Three lower bounds compared for a Coulomb-plus-quadratic potential in four dimensions

(a) A particle in four dimensions has H = −∇² + V with V = r² − 10/r (ħ²/2m = 1). E₀ is its lowest energy with angular momentum ℓ = 1. Bound E₀ by a solvable potential, by a factorization and by Temple's inequality.
(b) As in (a), with V = r² − 16/r.

Bounds are rounded outwards (lower ones down, upper ones up), and energy variances are rounded up. Gaps, percentages and ratios of misses come from the rounded numbers as printed.

(a) Writing ψ = rYf(r), with Y a spherical harmonic, makes f a radial function in 6 dimensions, with ∇²f = f″ + 5f′/r and weight r⁵.

The Coulomb potential V₀ = −25/(2r) has levels eₙ = −625/(4(2n + 5)²). Since
  r(V − V₀ − 45/13) = r³ − 45r/13 + 5/2 = r(r − 1)² + 2(r − 29/26)² + 2/169 ≥ 0
min–max gives E₀ ≥ −25/4 + 45/13 = −145/52.

For real W(r), integrating ‖f′ + Wf‖² by parts gives H = A†A + U, with A = d/dr + W and U = V + div W − W², where div W = W′ + 5W/r (it is enough to treat f that vanish near r = 0). As A†A ≥ 0, E₀ ≥ inf U, and a number lies under U if the difference can be written with no negative term. With W = br + a, U = (1 − b²)r² − 2abr + 6b − a² + (5a − 10)/r, and inf U is largest near a = 2.00 and b = 0.463. For W = r/2 + 2,
  div W = 3 + 10/r and W² = r²/4 + 2r + 4
  U = 3r²/4 − 2r − 1
  U + 7/3 = 3r²/4 − 2r + 4/3 = (3/4)(r − 4/3)² ≥ 0
so E₀ ≥ −7/3 > −2.334.

Let E₁ be the next level in this sector. The Coulomb potential V₀ = −15/r has levels eₙ = −225/(2n + 5)². Since
  r(V − V₀ − 16/3) = r³ − 16r/3 + 5 = (r − 4/3)²(r + 8/3) + 7/27 ≥ 0
min–max gives E₁ ≥ −225/49 + 16/3 = 109/147 > 2/3. If E₁ ≥ ρ, then (H − E₀)(H − ρ) ≥ 0, so a state of mean energy η < ρ and variance σ² gives Temple's bounds η − σ²/(ρ − η) ≤ E₀ ≤ η.

For f = (1 + r)φ with φ = e^(−3r), (H + 2)f = (r³ + r² − 7r + 4)φ. Averaging over the normalized φ², ⟨rⁿ⁺¹⟩/⟨rⁿ⟩ = (n + 6)/6, so ⟨r⟩ = 1, ⟨r²⟩ = 7/6, ⟨r³⟩ = 14/9, ⟨r⁴⟩ = 7/3, ⟨r⁵⟩ = 35/9 and ⟨r⁶⟩ = 385/54. Then
  ‖f‖² = ⟨r² + 2r + 1⟩ = 7/6 + 2 + 1 = 25/6
  (f, (H + 2)f) = ⟨r⁴ + 2r³ − 6r² − 3r + 4⟩ = 7/3 + 28/9 − 7 − 3 + 4 = −5/9
  ‖(H + 2)f‖² = ⟨r⁶ + 2r⁵ − 13r⁴ − 6r³ + 57r² − 56r + 16⟩ = 385/54 + 70/9 − 91/3 − 28/3 + 133/2 − 56 + 16 = 47/27
so η = −2 + (−5/9)/(25/6) = −32/15 and σ² = (47/27)/(25/6) − (2/15)² = 2/5. Thus E₀ ≥ −32/15 − (2/5)/(2/3 + 32/15) = −239/105 > −2.277.

So −2.277 ≤ E₀ ≤ −2.133, a gap of 2.2% of the kinetic energy (6.56). Numerically (uncertified) E₀ ≈ −2.1764. On the same scale the lower bounds −2.789, −2.334 and −2.277 miss it by 9.3%, 2.4% and 1.5%, and the upper by 0.66%. Here Temple's inequality comes 0.1576/0.1006 ≈ 1.6 times closer than the factorization.

(b) The Coulomb potential V₀ = −50/(3r) has levels eₙ = −2500/(9(2n + 5)²). Since
  r(V − V₀ − 23/16) = r³ − 23r/16 + 2/3 = r(r − 3/4)² + (3/2)(r − 2/3)² ≥ 0
min–max gives E₀ ≥ −100/9 + 23/16 = −1393/144.

With W = kr + b + a/r, U = (1 − k²)r² − 2bkr − 2ak − b² + 6k + (−2ab + 5b − 16)/r + (4a − a²)/r², and inf U is largest near a = 0.0388, b = 3.04 and k = 0.401. For W = 2r/5 + 76/25 + 1/(25r),
  div W = 12/5 + 76/(5r) + 4/(25r²) and W² = 4r²/25 + 304r/125 + 5796/625 + 152/(625r) + 1/(625r²)
  U = 21r²/25 − 304r/125 − 4296/625 − 652/(625r) + 99/(625r²)
  r²(U + 1169/125) = 21r⁴/25 − 304r³/125 + 1549r²/625 − 652r/625 + 99/625 = (r − 2/5)²[(21/25)(r − 22/21)² + 71/28875] + (16/1375)(r − 19/20)² ≥ 0
so E₀ ≥ −1169/125 = −9.352.

The Coulomb potential V₀ = −20/r has levels eₙ = −400/(2n + 5)². Since
  r(V − V₀ − 14/3) = r³ − 14r/3 + 4 = (r − 5/4)²(r + 5/2) + r/48 + 3/32 ≥ 0
min–max gives E₁ ≥ −400/49 + 14/3 = −514/147 > −7/2.

For f = (1 + r)φ with φ = e^(−4r), (H + 9)f = (r³ + r² − 7r + 5 − 1/r)φ. Averaging over the normalized φ², ⟨rⁿ⁺¹⟩/⟨rⁿ⟩ = (n + 6)/8, so ⟨1/r²⟩ = 16/5, ⟨1/r⟩ = 8/5, ⟨r⟩ = 3/4, ⟨r²⟩ = 21/32, ⟨r³⟩ = 21/32, ⟨r⁴⟩ = 189/256, ⟨r⁵⟩ = 945/1024 and ⟨r⁶⟩ = 10395/8192. Then
  ‖f‖² = ⟨r² + 2r + 1⟩ = 21/32 + 3/2 + 1 = 101/32
  (f, (H + 9)f) = ⟨r⁴ + 2r³ − 6r² − 2r + 4 − 1/r⟩ = 189/256 + 21/16 − 63/16 − 3/2 + 4 − 8/5 = −1263/1280
  ‖(H + 9)f‖² = ⟨r⁶ + 2r⁵ − 13r⁴ − 4r³ + 57r² − 72r + 39 − 10/r + 1/r²⟩ = 10395/8192 + 945/512 − 2457/256 − 21/8 + 1197/32 − 54 + 39 − 16 + 16/5 = 20407/40960
so η = −9 + (−1263/1280)/(101/32) = −37623/4040 and σ² = (20407/40960)/(101/32) − (1263/4040)² < 0.0602. Thus E₀ ≥ −37623/4040 − 0.0602/(−7/2 + 37623/4040) > −9.3230.

So −9.3230 ≤ E₀ ≤ −9.3126, a gap of 0.087% of the kinetic energy (11.9). Numerically (uncertified) E₀ ≈ −9.31592. On the same scale the lower bounds −9.6737, −9.3520 and −9.3230 miss it by 3.0%, 0.30% and 0.059%, and the upper by 0.028%. Here Temple's inequality comes 0.03608/0.00708 ≈ 5.1 times closer than the factorization.